Testing the largest local energy for a sech-type well on the line

(a) A particle on the line has H = −d²/dx² + V with V = −4 sech⁴x (ħ²/2m = 1). E₀ is its lowest energy. The ground state has no node, so work among even states. Put y = sech²x ∈ (0, 1], so that y′ = −2y tanh x, tanh²x = 1 − y and V = −4y². Let φ > 0 have −φ′/φ = W, where W = (−3/2 − 3y/2) tanh x. Prove or refute the claim E₀ ≤ sup Hφ/φ.
(b) As in (a), with V = −8 sech⁴x (which becomes −8y²) and W = (2y − 3) tanh x.
(c) As in (a), with V = −12 sech⁴x (which becomes −12y²) and W = (−3 − 3y/2) tanh x.

Bounds are rounded outwards (lower ones down, upper ones up). Gaps and percentages come from the rounded numbers as printed.

(a) The local energy is U = Hφ/φ = V + W′ − W². Here
  W′ = 3y/2 − 9y²/2 and W² = 9/4 + 9y/4 − 9y²/4 − 9y³/4
  U = −9/4 − 3y/4 − 25y²/4 + 9y³/4
  −9/4 − U = 3y/4 + 25y²/4 − 9y³/4 = y²(25/4 − 9y/4) + 3y/4 ≥ 0
so sup U ≤ −9/4 = −2.25. That would bound E₀ if φ were a trial state, but it is not normalizable.

The other half of Barta's inequality, E₀ ≥ inf U, holds for any other W too, and needs no decay. With W = (a + by) tanh x, U = −a² + (a² − 2ab + a − 2b)y + (2ab − b² + 3b − 4)y² + b²y³, and inf U is largest near a = 1.40 and b = 0.639. For W = (11/8 + 11y/16) tanh x,
  W′ = 33y²/16 and W² = 121/64 − 363y²/256 − 121y³/256
  U = −121/64 − 133y²/256 + 121y³/256
  U + 2 = 7/64 − 133y²/256 + 121y³/256 = (y − 3/4)²(97/512 + 121y/256) + 23/8192 + 75y/4096 ≥ 0
so E₀ ≥ −2. That exceeds −9/4, so the claim is false.

Upper bound. The state ψ = (sech x)^a has ⟨yⁿ⁺¹⟩/⟨yⁿ⟩ = 2(a + n)/(2a + 2n + 1), and kinetic energy a²/(2a + 1). So ⟨H⟩ = a²/(2a + 1) − 16a(a + 1)/((2a + 1)(2a + 3)), which has a minimum near a = 1.77, and a = 2 gives E₀ ≤ 4/5 − 96/35 = −68/35 < −1.942.

So −2.000 ≤ E₀ ≤ −1.942, a gap of 3.0% of the binding energy. Numerically (uncertified) E₀ ≈ −1.9573. On the same scale the lower bound misses it by 2.2%, and the upper by 0.78%.

(b) Here
  W′ = 6y² − 7y and W² = 9 − 21y + 16y² − 4y³
  U = −9 + 14y − 18y² + 4y³
  −239/40 − U = 121/40 − 14y + 18y² − 4y³ = 4(y − 1/2)²(1 − y) + 10(y − 9/20)² ≥ 0
so sup U ≤ −239/40 = −5.975. That would bound E₀ if φ were a trial state, but it is not normalizable.

With W = ay tanh x, U = −2ay + (−a² + 3a − 8)y² + a²y³, and inf U is largest near a = 2.89. For W = 3y tanh x,
  W′ = 9y² − 6y and W² = 9y² − 9y³
  U = −6y − 8y² + 9y³
  U + 43/8 = 43/8 − 6y − 8y² + 9y³ = 9y(y − 5/6)² + 7(y − 7/8)² + 1/64 ≥ 0
so E₀ ≥ −43/8 = −5.375. That exceeds −239/40, so the claim is false.

Upper bound. The state ψ = (sech x)^a has ⟨yⁿ⁺¹⟩/⟨yⁿ⟩ = 2(a + n)/(2a + 2n + 1), and kinetic energy a²/(2a + 1). So ⟨H⟩ = a²/(2a + 1) − 32a(a + 1)/((2a + 1)(2a + 3)), which has a minimum near a = 2.88, and a = 3 gives E₀ ≤ 9/7 − 128/21 = −101/21 < −4.809.

So −5.375 ≤ E₀ ≤ −4.809, a gap of 18% of the zero-point energy (3.18). Numerically (uncertified) E₀ ≈ −4.8172. On the same scale the lower bound misses it by 18%, and the upper by 0.26%.

(c) Here
  W′ = −9y²/2 and W² = 9 − 27y²/4 − 9y³/4
  U = −9 − 39y²/4 + 9y³/4
  −9 − U = 39y²/4 − 9y³/4 = y²(39/4 − 9y/4) ≥ 0
so sup U ≤ −9. That would bound E₀ if φ were a trial state, but it is not normalizable.

With W = ay tanh x, U = −2ay + (−a² + 3a − 12)y² + a²y³, and inf U is largest near a = 3.76. For W = 4y tanh x,
  W′ = 12y² − 8y and W² = 16y² − 16y³
  U = −8y − 16y² + 16y³
  U + 69/8 = 69/8 − 8y − 16y² + 16y³ = 16y(y − 7/8)² + 12(y − 27/32)² + 21/256 ≥ 0
so E₀ ≥ −69/8 = −8.625. That exceeds −9, so the claim is false.

Upper bound. The state ψ = (sech x)^a has ⟨yⁿ⁺¹⟩/⟨yⁿ⟩ = 2(a + n)/(2a + 2n + 1), and kinetic energy a²/(2a + 1). So ⟨H⟩ = a²/(2a + 1) − 48a(a + 1)/((2a + 1)(2a + 3)), which has a minimum near a = 3.75, and a = 4 gives E₀ ≤ 16/9 − 320/33 = −784/99 < −7.919.

So −8.625 ≤ E₀ ≤ −7.919, a gap of 17% of the zero-point energy (4.07). Numerically (uncertified) E₀ ≈ −7.9310. On the same scale the lower bound misses it by 17%, and the upper by 0.29%.